Shooting with a truncated series for a Coulomb-plus-quadratic potential in four dimensions

(a) A particle in four dimensions has H = −∇² + V with V = r²/4 − 6/r (ħ²/2m = 1). E₀ is its lowest energy with angular momentum ℓ = 1. Enclose E₀ with a few terms of a Taylor series.
(b) As in (a), with V = r²/4 − 10/r.
(c) As in (a), with V = r²/4 − 16/r.

(a) Writing ψ = rYf(r), with Y a spherical harmonic, makes f a radial function in 6 dimensions, with ∇²f = f″ + 5f′/r and weight r⁵.

Solve (H − E)Pφ = 0 by a series P = Σcₙrⁿ with c₀ = 1, and cut it off, leaving (H − E)Pφ = Rφ. If P > 0 and R ≥ 0, Barta's inequality gives E₀ ≥ E. If R ≤ 0 up to a first zero of P, then Pφ cut off there is a trial state, and E₀ ≤ E.

With E = −3/4 and φ = e^(−2r), n(n + 4)cₙ = 4ncₙ₋₁ − (13/4)cₙ₋₂ + (1/4)cₙ₋₄. So c₁ = 4/5 and c₂ = (32/5 − 13/4)/12 = 21/80. Stopping there,
  P = 21r²/80 + 4r/5 + 1 > 0
  R = 21r⁴/320 + r³/5 − 193r²/320 + 11r/20 = r(r − 1)²(21r/320 + 7207/21760) + (1/21760)r(r − 69)² ≥ 0
so E₀ ≥ −3/4 = −0.75.

With E = 1/2 and φ = e^(−3r/2), n(n + 4)cₙ = (3n − 3/2)cₙ₋₁ − (11/4)cₙ₋₂ + (1/4)cₙ₋₄. So c₁ = (3/2)/5 = 3/10 and c₂ = (27/20 − 11/4)/12 = −7/60. Stopping there,
  P(6) = 1 + 9/5 − 21/5 < 0
  −R = 7r⁴/240 − 3r³/40 − 137r²/240 + 17r/10 = r(r − 4)²(7r/240 + 1/1280) + (121/768)r(r − 36/11)² ≥ 0 up to r = 6
so E₀ ≤ 1/2 = 0.5.

With E = 0 and φ = e^(−2r), n(n + 4)cₙ = 4ncₙ₋₁ − 4cₙ₋₂ + (1/4)cₙ₋₄. So c₁ = 4/5, c₂ = (32/5 − 4)/12 = 1/5, c₃ = (12/5 − 16/5)/21 = −4/105 and c₄ = (−64/105 − 4/5 + 1/4)/32 = −487/13440. Stopping there,
  P(4) = 1 + 16/5 + 16/5 − 256/105 − 974/105 < 0
  −R = 487r⁶/53760 + r⁵/105 − 131r⁴/672 + 417r³/1120 = r³(r − 5/2)²(487r/53760 + 421/7680) + 323r⁴/14336 + 6389r³/215040 ≥ 0 up to r = 4
so E₀ ≤ 0.

So −0.75 ≤ E₀ ≤ 0.00, a gap of 26% of the kinetic energy (2.84). Numerically (uncertified) E₀ ≈ −0.345. On the same scale the lower bound misses it by 14%, and the upper bounds 0.50 and 0.00 by 30% and 12%.

(b) With E = −15/4 and φ = e^(−5r/2), n(n + 4)cₙ = (5n − 5/2)cₙ₋₁ − (5/2)cₙ₋₂ + (1/4)cₙ₋₄. So c₁ = (5/2)/5 = 1/2 and c₂ = (15/4 − 5/2)/12 = 5/48. Stopping there,
  P = 5r²/48 + r/2 + 1 > 0
  R = 5r⁴/192 + r³/8 − r²/96 + 5r/96 = (1/1920)r(r − 10)² + 5r⁴/192 + 239r³/1920 ≥ 0
so E₀ ≥ −15/4 = −3.75.

With E = −13/4 and φ = e^(−2r), n(n + 4)cₙ = (4n − 4)cₙ₋₁ − (3/4)cₙ₋₂ + (1/4)cₙ₋₄. So c₁ = 0/5 = 0 and c₂ = (−3/4)/12 = −1/16. Stopping there,
  P(5) = 1 − 25/16 < 0
  −R = r⁴/64 − 19r²/64 + r/2 = r(r − 5/2)²(r/64 + 39/512) + (1/512)r(r − 7/2)² ≥ 0 up to r = 5
so E₀ ≤ −13/4 = −3.25.

With E = −17/5 and φ = e^(−5r/2), n(n + 4)cₙ = (5n − 5/2)cₙ₋₁ − (57/20)cₙ₋₂ + (1/4)cₙ₋₄. So c₁ = (5/2)/5 = 1/2, c₂ = (15/4 − 57/20)/12 = 3/40, c₃ = (15/16 − 57/40)/21 = −13/560 and c₄ = (−13/32 − 171/800 + 1/4)/32 = −37/3200. Stopping there,
  P(5) = 1 + 5/2 + 15/8 − 325/112 − 925/128 < 0
  −R = 37r⁶/12800 + 13r⁵/2240 − 3309r⁴/64000 + 3091r³/44800 = r³(r − 2)²(37r/12800 + 2937/179200) + r⁵/1024 + 1027r⁴/448000 + 11r³/3200 ≥ 0 up to r = 5
so E₀ ≤ −17/5 = −3.4.

So −3.75 ≤ E₀ ≤ −3.40, a gap of 7.1% of the kinetic energy (4.94). Numerically (uncertified) E₀ ≈ −3.436. On the same scale the lower bound misses it by 6.4%, and the upper bounds −3.25 and −3.40 by 3.8% and 0.73%.

(c) With E = −101/10 and φ = e^(−4r), n(n + 4)cₙ = (8n − 4)cₙ₋₁ − (59/10)cₙ₋₂ + (1/4)cₙ₋₄. So c₁ = 4/5, c₂ = (48/5 − 59/10)/12 = 37/120 and c₃ = (37/6 − 118/25)/21 = 31/450. Stopping there,
  P = 31r³/450 + 37r²/120 + 4r/5 + 1 > 0
  R = 31r⁵/1800 + 37r⁴/480 − 929r³/4500 + 259r²/720 = r²(r − 2)²(31r/1800 + 259/2880) + 269r⁴/4800 + 1519r³/18000 ≥ 0
so E₀ ≥ −101/10 = −10.1.

With E = −10 and φ = e^(−3r), n(n + 4)cₙ = (6n − 7)cₙ₋₁ + cₙ₋₂ + (1/4)cₙ₋₄. So c₁ = (−1)/5 = −1/5, c₂ = (−1 + 1)/12 = 0, c₃ = (−1/5)/21 = −1/105 and c₄ = (−17/105 + 1/4)/32 = 37/13440. Stopping there,
  P = 37r⁴/13440 − r³/105 − r/5 + 1 = (r − 4)²(37r²/13440 + r/80 + 47/840) + r/21 + 11/105 > 0
  R = 37r⁶/53760 − r⁵/420 + 37r⁴/13440 + 17r³/4480 = (37/53760)r⁴(r − 64/37)² + 23r⁴/33152 + 17r³/4480 ≥ 0
so E₀ ≥ −10.

With E = −99/10 and φ = e^(−3r), n(n + 4)cₙ = (6n − 7)cₙ₋₁ + (9/10)cₙ₋₂ + (1/4)cₙ₋₄. So c₁ = (−1)/5 = −1/5 and c₂ = (−1 + 9/10)/12 = −1/120. Stopping there,
  P(6) = 1 − 6/5 − 3/10 < 0
  −R = r⁴/480 + r³/20 − 97r²/400 + 163r/600 = (1/480)r²(r − 2)² + (7/120)r(r − 43/20)² + 97r/48000 ≥ 0 up to r = 6
so E₀ ≤ −99/10 = −9.9.

So −10.000 ≤ E₀ ≤ −9.900, a gap of 0.93% of the kinetic energy (10.7). Numerically (uncertified) E₀ ≈ −9.9916. On the same scale the lower bounds −10.100 and −10.000 miss it by 1.0% and 0.079%, and the upper by 0.86%.